Intermediate Hamiltonians for a Coulomb potential with core polarization

In the continuum in three dimensions, H = −½∇² + V(r) in atomic units, with V(r) = −1/r − 0.5/(r² + 4)². Bound the lowest level E with ℓ = 0 and with ℓ = 1, by splitting off a solvable Coulomb Hamiltonian H₀ and projecting the rest on N functions. Errors, in brackets, are relative to the binding energy.

Bounds are rounded outwards (lower ones down, upper ones up), and the Sturmians' κ and Z in the safe direction. Errors come from the printed numbers.

Write H = H₀ + W with W > 0. By Cauchy–Schwarz, W ≥ Σ|i⟩(B⁻¹)ᵢⱼ⟨j| for any N functions, where Bᵢⱼ = ⟨i|1/W|j⟩. Bazley takes H₀'s lowest eigenstates, so the levels are bounded below by those of an N×N matrix, but capped at the first level of H₀ that is left out. Ritz's upper bound uses ⟨i|W|j⟩ in place of B⁻¹. Integrals and eigenvalues are enclosed in interval arithmetic, and errors are measured from the middle of a validated node count's interval. The tables give that matrix's lowest eigenvalue, the cap, and the resulting bounds.

For ℓ = 0, −0.51533912 < E < −0.51533911, and the next level is between −0.12675 and −0.12674. The base potential −1.1/r leaves W = 0.1/r − 0.5/(4 + r²)². H₀'s levels begin −0.605, −0.15125 and −121/1800, and its first two reduced radial functions are r e^(−11r/10) and (1 − 11r/20)r e^(−11r/20). In the first, ⟨1/W⟩ ≈ 16.20387, whose inverse 0.0617137 replaces ⟨W⟩ ≈ 0.0934769. For N = 2, with normalized functions, B ≈ [[16.20387, −5.189077], [−5.189077, 56.03935]] and B⁻¹ ≈ [[0.0635996, 0.00588913], [0.00588913, 0.0183899]].
N | matrix's lowest | cap | lower | Ritz | lower, next level
1 | −0.5433 | −0.15125 | −0.544 (5.6%) | −0.5115 (0.74%) | −0.152 (20%)
2 | −0.5415 | −121/1800 | −0.542 (5.2%) | −0.5124 (0.57%) | −0.1328 (4.8%)
3 | −0.54101 | −121/3200 | −0.542 (5.2%) | −0.5127 (0.51%) | −0.1321 (4.2%)
4 | −0.5408 | −0.0242 | −0.541 (5.0%) | −0.5127 (0.51%) | −0.1318 (4.0%)
6 | −0.5407 | −121/9800 | −0.541 (5.0%) | −0.5128 (0.49%) | −0.1317 (3.9%)

Bound Coulomb states are not complete, but the Sturmians Sₙ, which are r e^(−κr) times Laguerre polynomials orthonormal in the weight 1/r, are. With a base −Z/r, they make H₀ + ½κ² diagonal, with entries κ(n + 1) − Z for n = 0, 1, …. Projecting W on Sₙ/r then proves E ≥ −½κ² if that diagonal plus B⁻¹ is positive, and no omitted entry is negative. Any Z ≥ 1.1 keeps W positive, and Z is taken about as large as the omitted entries allow. The Ritz column uses its own κ, at which −½κ² is its result. For N = 1, κ = 1.015236 and Z = 2.03 give the entries −1.014764 and 0.000472, and B⁻¹ ≈ 1.01476441 lifts the first to 4.1×10⁻⁷. For N = 2, κ = 1.015225 and Z = 3 give the entries −1.984775, −0.96955 and 0.045675. Then B ≈ [[0.5038352067, −0.0003476157083], [−0.0003476157083, 0.5026718443]], and the sum [[1.895×10⁻⁶, 0.001373], [0.001373, 1.020]] has determinant 4.8×10⁻⁸.
N | κ | Z | lower | Sturmian Ritz | time
1 | 1.015236 | 2.03 | −0.515353 (0.0027%) | −0.515326 (0.0025%) | 0.1 s
2 | 1.015225 | 3 | −0.5153410 (0.00037%) | −0.5153293 (0.0019%) | 0.3 s
From below, one Sturmian beats the best result with six bound states.

For ℓ = 1, −0.126958830 < E < −0.126958829, and the next level is between −0.05607 and −0.05606. With the base −1.1/r, H₀'s levels begin −0.15125, −121/1800 and −121/3200, and its first two reduced radial functions are r²e^(−11r/20) and (1 − 11r/60)r²e^(−11r/30). In the first, ⟨1/W⟩ ≈ 47.4956, whose inverse 0.0210546 replaces ⟨W⟩ ≈ 0.0251212. For N = 2, with normalized functions, B ≈ [[47.49559, −15.52467], [−15.52467, 114.2925]] and B⁻¹ ≈ [[0.0220328, 0.00299278], [0.00299278, 0.00915600]].
N | matrix's lowest | cap | lower | Ritz | lower, next level
1 | −0.13020 | −121/1800 | −0.1302 (2.6%) | −0.12612 (0.66%) | −0.0673 (20%)
2 | −0.12934 | −121/3200 | −0.1294 (1.9%) | −0.12657 (0.31%) | −0.0580 (3.5%)
3 | −0.12909 | −0.0242 | −0.1291 (1.7%) | −0.12666 (0.24%) | −0.0575 (2.6%)
4 | −0.12898 | −121/7200 | −0.1290 (1.6%) | −0.12669 (0.21%) | −0.0574 (2.4%)
6 | −0.12888 | −121/12800 | −0.1289 (1.5%) | −0.12672 (0.19%) | −0.0573 (2.2%)

The deeper base −4/r, tuned for N = 6, has the levels −2, −8/9 and −0.5. In its lowest state, ⟨1/W⟩ ≈ 0.419110, whose inverse 2.38601 replaces ⟨W⟩ ≈ 2.98283. For N = 2, with normalized functions, B ≈ [[0.4191104, −0.1478251], [−0.1478251, 1.044213]] and B⁻¹ ≈ [[2.51141, 0.355530], [0.355530, 1.00799]].
N | matrix's lowest | cap | lower | Ritz | lower, next level
1 | 0.3860 | −8/9 | −0.889 (600%) | 0.99 (880%) | −0.889 (1490%)
2 | −0.0908 | −0.5 | −0.500 (294%) | −0.070 (45%) | −0.500 (792%)
3 | −0.12581 | −0.32 | −0.320 (152%) | −0.1240 (2.3%) | −0.320 (471%)
4 | −0.127193 | −2/9 | −0.223 (76%) | −0.12668 (0.22%) | −0.223 (298%)
6 | −0.127199 | −1/8 | −0.12720 (0.19%) | −0.12669 (0.21%) | −0.1250 (123%)
The cap sets the lower bound on E at N = 1, 2, 3 and 4.

With Sturmians, the entries are κ(n + 2) − Z. For N = 1, κ = 0.5039075 and Z = 1.51 give the entries −0.502185 and 0.0017225, and B⁻¹ ≈ 0.50218518 lifts the first to 1.8×10⁻⁷. For N = 2, κ = 0.50390306 and Z = 2.01 give the entries −1.00219388, −0.49829082 and 0.00561224. Then B ≈ [[0.997785846, 0.00503263369], [0.00503263369, 0.996693284]], and the sum [[0.0000507123, −0.00506066], [−0.00506066, 0.505052]] has determinant 2.1×10⁻⁹.
N | κ | Z | lower | Sturmian Ritz | time
1 | 0.5039075 | 1.51 | −0.1269614 (0.0020%) | −0.126944 (0.012%) | 0.1 s
2 | 0.50390306 | 2.01 | −0.12695915 (0.00025%) | −0.1269569 (0.0015%) | 0.3 s
From below, one Sturmian beats the best result with six bound states.